Density-matrix bounds for trans-azomethane (CH₃NNCH₃) as C1–N1–N2 bends, (8e, 7o)

The model geometry is C2h, with these bond lengths in Å: C1–N1, C2–N2 1.43; N1–N2 1.24; C1–H1, C1–H3, C2–H5, C2–H6 1.09; C1–H2, C2–H4 1.09. Angles: N2–N1–C1 115°, H2–C1–N1 113°, H1–C1–N1 108°. Dihedrals: H1–C1–N1–N2 122°, C2–N2–N1–C1 180°, N2–N1–C1–H2 0°. From there the angle C1–N1–N2 is set to θ = 90°, 105°, 120°, 135° and 150°, the two arms turning rigidly. At each point H is the Coulomb Hamiltonian of 8 electrons in the 7 natural orbitals of a ¹A′ CASSCF/6-31G solution, with 12 inner orbitals (10 a′, 2 a″) kept full. This finite model is defined by its integrals in double precision, and its lower bounds say nothing about the continuum.

Orbitals at 120° (Cs labels; main atomic weights):
1 (a′): on N1; N1 2s 59%, N1 2p 30%
2 (a′): σ(C1–N1); N1 2p 48%, C1 2p 32%
3 (a′): σ(N1–N2); N1 2p 47%, N2 2p 43%
4 (a″): π(N1–N2); N 2p 98%
5 (a″): π*(N1–N2); N1 2p 49%, N2 2p 48%
6 (a′): σ*(N1–N2); N2 2p 33%, N1 2p 28%, N1 2s 20%
7 (a′): σ*(C1–N1); C1 2p 37%, N1 2p 36%

E(θ) is H's lowest singlet eigenvalue, in millihartree (mEh) from −187.964 hartree. The correlation energy will mean its depth below the restricted Hartree–Fock solution of H that is reached from Φ, the closed-shell determinant of these orbitals with most weight in that state. How do the lower bounds hold up along this path, and do MP2 or coupled cluster fall below them?

Energy bounds are rounded outwards (lower ones down, upper ones up), and MP2, CCSD and CCSD(T) energies towards E. The bounds' gaps, and the percentages that follow, come from the printed numbers.

⟨H⟩ is linear in the one- and two-electron density matrices (the moments), so its minimum under conditions that every state obeys is a lower bound, here certified in interval arithmetic. The minimizing moments are called the optimum. With annihilators a, occupations n = a†a and their total N, ⟨B†B⟩ ≥ 0 for any linear combination B of monomials aa (D), a†a† (Q) or a†a (G). For aaa (T1) or a†aa (T2), the three-electron terms cancel in ⟨B†B + BB†⟩ ≥ 0. The moments are spin-invariant, and obey the sum rules ⟨X(N − 8)⟩ = ⟨XS_z⟩ = 0 for X = 1 or a†a.

Full CI gives the trial state Ψ (¹A′), which is numerically exact, so the gaps below are the lower bounds' own slack.
θ | natural occupations | weight of Φ | correlation energy | E ≤
90° | 1.99 1.98 1.97 1.91 0.09 0.03 0.02 | 0.93 | 119 | −54.047
105° | 1.99 1.98 1.97 1.92 0.09 0.03 0.02 | 0.93 | 116 | −106.768
120° | 2.00 1.98 1.97 1.91 0.09 0.03 0.02 | 0.93 | 114 | −113.112
135° | 2.00 1.98 1.98 1.91 0.09 0.03 0.02 | 0.93 | 112 | −95.288
150° | 2.00 1.98 1.98 1.91 0.09 0.03 0.02 | 0.93 | 111 | −66.295

Lower bounds, with each gap as a share of the correlation energy:
θ | DQ | DQG | DQG+T1 | DQG+T1+T2
90° | −472 (351%) | −63.05 (7.6%) | −58.03 (3.3%) | −54.481 (0.36%)
105° | −492 (332%) | −116.10 (8.0%) | −110.78 (3.5%) | −107.172 (0.35%)
120° | −479 (321%) | −122.87 (8.6%) | −117.17 (3.6%) | −113.501 (0.34%)
135° | −449 (316%) | −105.46 (9.1%) | −99.40 (3.7%) | −95.672 (0.34%)
150° | −410 (310%) | −76.54 (9.2%) | −70.28 (3.6%) | −66.674 (0.34%)
mean seconds | 0.1 | 0.2 | 0.4 | 2.4

Next is the DQG optimum, uncertified. An eigenvalue is the least value of a condition's mean square over B with coefficients of norm 1 (– if above −10⁻⁵).
θ | DQG gap | largest difference from Ψ's occupations | T1 eigenvalue | T2 eigenvalue | gap closed by T1
90° | 9.003 | 0.014 | −0.0044 | −0.0065 | 56%
105° | 9.332 | 0.015 | −0.0045 | −0.0064 | 57%
120° | 9.758 | 0.015 | −0.0048 | −0.0065 | 58%
135° | 10.172 | 0.015 | −0.0049 | −0.0069 | 60%
150° | 10.245 | 0.014 | −0.0046 | −0.0070 | 61%

At 90°, Ψ has the leading weights |2222000⟩ 0.931, |2220200⟩ 0.033, |2211110⟩ 0.0098 (digits are occupations of that point's natural orbitals, in order). The DQG optimum violates T1, for example on orbitals 2, 3 [σ(C1–N1, N1–N2)] and 7 [σ*(C1–N1, N1–N2)]. For B = a₇↑a₃↑a₂↑ (braces are anticommutators), {B†, B} = n₂↑n₃↑n₇↑ + (1−n₂↑)(1−n₃↑)(1−n₇↑) = 1 − n₂↑ − n₃↑ − n₇↑ + n₂↑n₃↑ + n₂↑n₇↑ + n₃↑n₇↑ has the mean 0.0006 in Ψ, but −0.0012 in that optimum. Alone, this inequality, the better of two tried, gives E ≥ −62.95, closing 1.1% of the gap.

At 120°, Ψ has the leading weights |2222000⟩ 0.933, |2220200⟩ 0.034, |2211110⟩ 0.011. The DQG optimum violates T1, for example on orbitals 2 [σ(C1–N1)], 3 [σ(N1–N2)], 6 [σ*(N1–N2)] and 7 [σ*(C1–N1)]. Take B₁ = a₆↑a₃↑a₂↑ and B₂ = a₇↑a₃↑a₂↑.
rounded mean of | Ψ | DQG
{B₁†, B₁} = n₂↑n₃↑n₆↑ + (1−n₂↑)(1−n₃↑)(1−n₆↑) = 1 − n₂↑ − n₃↑ − n₆↑ + n₂↑n₃↑ + n₂↑n₆↑ + n₃↑n₆↑ | 0.0010 | 0.0000
{B₂†, B₂} = n₂↑n₃↑n₇↑ + (1−n₂↑)(1−n₃↑)(1−n₇↑) | 0.0008 | −0.0002
{B₁†, B₂} = [n₂↑n₃↑ − (1−n₂↑)(1−n₃↑)]a†₆↑a₇↑ = −(1 − n₂↑ − n₃↑)a†₆↑a₇↑ | 0.0002 | 0.0011
The last column's −0.0002 for B₂ is already impossible, and the cross term makes it worse. For B = B₁ − B₂, ⟨B†B + BB†⟩ = 0.0000 − 0.0002 − 2×0.0011 = −0.0024, against 0.0014 in Ψ. Alone, this 2×2 block gives E ≥ −122.75, closing 1.2% of the gap.

That optimum also violates T2, for example on orbitals 2 [σ(C1–N1)], 5 [π*(N1–N2)], 6 [σ*(N1–N2)] and 7 [σ*(C1–N1)]. Take B₁ = a†₅↓a₆↑a₂↑ and B₂ = a†₅↓a₇↑a₂↑.
rounded mean of | Ψ | DQG
{B₁†, B₁} = n₂↑(1−n₅↓)n₆↑ + (1−n₂↑)n₅↓(1−n₆↑) = n₅↓ − n₂↑n₅↓ + n₂↑n₆↑ − n₅↓n₆↑ | 0.0072 | 0.0059
{B₂†, B₂} = n₂↑(1−n₅↓)n₇↑ + (1−n₂↑)n₅↓(1−n₇↑) | 0.0024 | 0.0010
{B₁†, B₂} = [n₂↑(1−n₅↓) − (1−n₂↑)n₅↓]a†₆↑a₇↑ = (n₂↑ − n₅↓)a†₆↑a₇↑ | 0.0028 | 0.0036
In the last column the cross term's size exceeds the Cauchy–Schwarz limit √(0.0059×0.0010) = 0.0024. For B = B₁ − 2B₂, ⟨B†B + BB†⟩ = 0.0059 + 4×0.0010 − 4×0.0036 = −0.0045, against 0.0056 in Ψ. Alone, this 2×2 block gives E ≥ −122.85, closing 0.2% of the gap.

At 150°, where the DQG gap is largest in mEh, Ψ has the leading weights |2222000⟩ 0.933, |2220200⟩ 0.035, |2211110⟩ 0.0096. The DQG optimum violates T2, for example on orbitals 2 [σ(C1–N1)], 3 [σ(N1–N2)] and 7 [σ*(C1–N1, N1–N2)]. Take B₁ = a†₃↓a₇↑a₂↑ and B₂ = a†₂↓a₇↑a₂↑.
rounded mean of | Ψ | DQG
{B₁†, B₁} = n₂↑(1−n₃↓)n₇↑ + (1−n₂↑)n₃↓(1−n₇↑) = n₃↓ − n₂↑n₃↓ + n₂↑n₇↑ − n₃↓n₇↑ | 0.0043 | 0.0028
{B₂†, B₂} = n₂↑(1−n₂↓)n₇↑ + (1−n₂↑)n₂↓(1−n₇↑) | 0.0011 | 0.0003
{B₁†, B₂} = −[n₂↑n₇↑ − (1−n₂↑)(1−n₇↑)]a†₂↓a₃↓ = (1 − n₂↑ − n₇↑)a†₂↓a₃↓ | −0.0014 | −0.0021
In the last column the cross term's size exceeds the Cauchy–Schwarz limit √(0.0028×0.0003) = 0.0009. For B = B₁ + B₂, ⟨B†B + BB†⟩ = 0.0028 + 0.0003 − 2×0.0021 = −0.0011, against 0.0026 in Ψ. Alone, this 2×2 block gives E ≥ −76.47, closing 0.7% of the gap.

That optimum also violates T1, for example on orbitals 2 [σ(C1–N1)], 3 [σ(N1–N2)] and 6 [σ*(C1–N1, N1–N2)]. Take B₁ = a₆↑a₃↓a₃↑ and B₂ = a₆↑a₃↑a₂↓.
rounded mean of | Ψ | DQG
{B₁†, B₁} = n₃↑n₃↓n₆↑ + (1−n₃↑)(1−n₃↓)(1−n₆↑) = 1 − n₃↑ − n₃↓ − n₆↑ + n₃↑n₃↓ + n₃↑n₆↑ + n₃↓n₆↑ | 0.0050 | 0.0022
{B₂†, B₂} = n₂↓n₃↑n₆↑ + (1−n₂↓)(1−n₃↑)(1−n₆↑) | 0.0017 | −0.0002
{B₁†, B₂} = −[n₃↑n₆↑ − (1−n₃↑)(1−n₆↑)]a†₃↓a₂↓ = (1 − n₃↑ − n₆↑)a†₃↓a₂↓ | 0.0013 | 0.0017
The last column's −0.0002 for B₂ is already impossible, and the cross term makes it worse. For B = B₁ − B₂, ⟨B†B + BB†⟩ = 0.0022 − 0.0002 − 2×0.0017 = −0.0014, against 0.0041 in Ψ. Alone, this 2×2 block gives E ≥ −76.50, closing 0.4% of the gap.

MP2, CCSD (iterated from the CISD amplitudes) and CCSD(T) are floating-point values for the same H, on the restricted Hartree–Fock solution that Φ relaxes to.
θ | HOMO–LUMO gap (hartree) | MP2 | CCSD | CCSD(T)
90° | 0.72 | −38.9 | −52.85 | −53.26
105° | 0.73 | −90.5 | −105.69 | −106.07
120° | 0.70 | −95.9 | −112.13 | −112.46
135° | 0.65 | −77.3 | −94.36 | −94.66
150° | 0.61 | −47.9 | −65.42 | −65.68
All the values shown lie above the upper bounds, and so above E.

One point's lower bound and another's upper bound enclose E(150°) − E(120°), which the trial energies put at 46.817.
conditions | at least | at most | width over that
DQG | −76.54 − (−113.112) = 36.572 | −66.295 − (−122.87) = 56.575 | 43%
DQG+T1 | −70.28 − (−113.112) = 42.832 | −66.295 − (−117.17) = 50.875 | 17%
DQG+T1+T2 | −66.674 − (−113.112) = 46.438 | −66.295 − (−113.501) = 47.206 | 1.6%
DQG+T1 proves that 120° is the lowest of these points in this orbital space, whereas DQG cannot rule out 105°.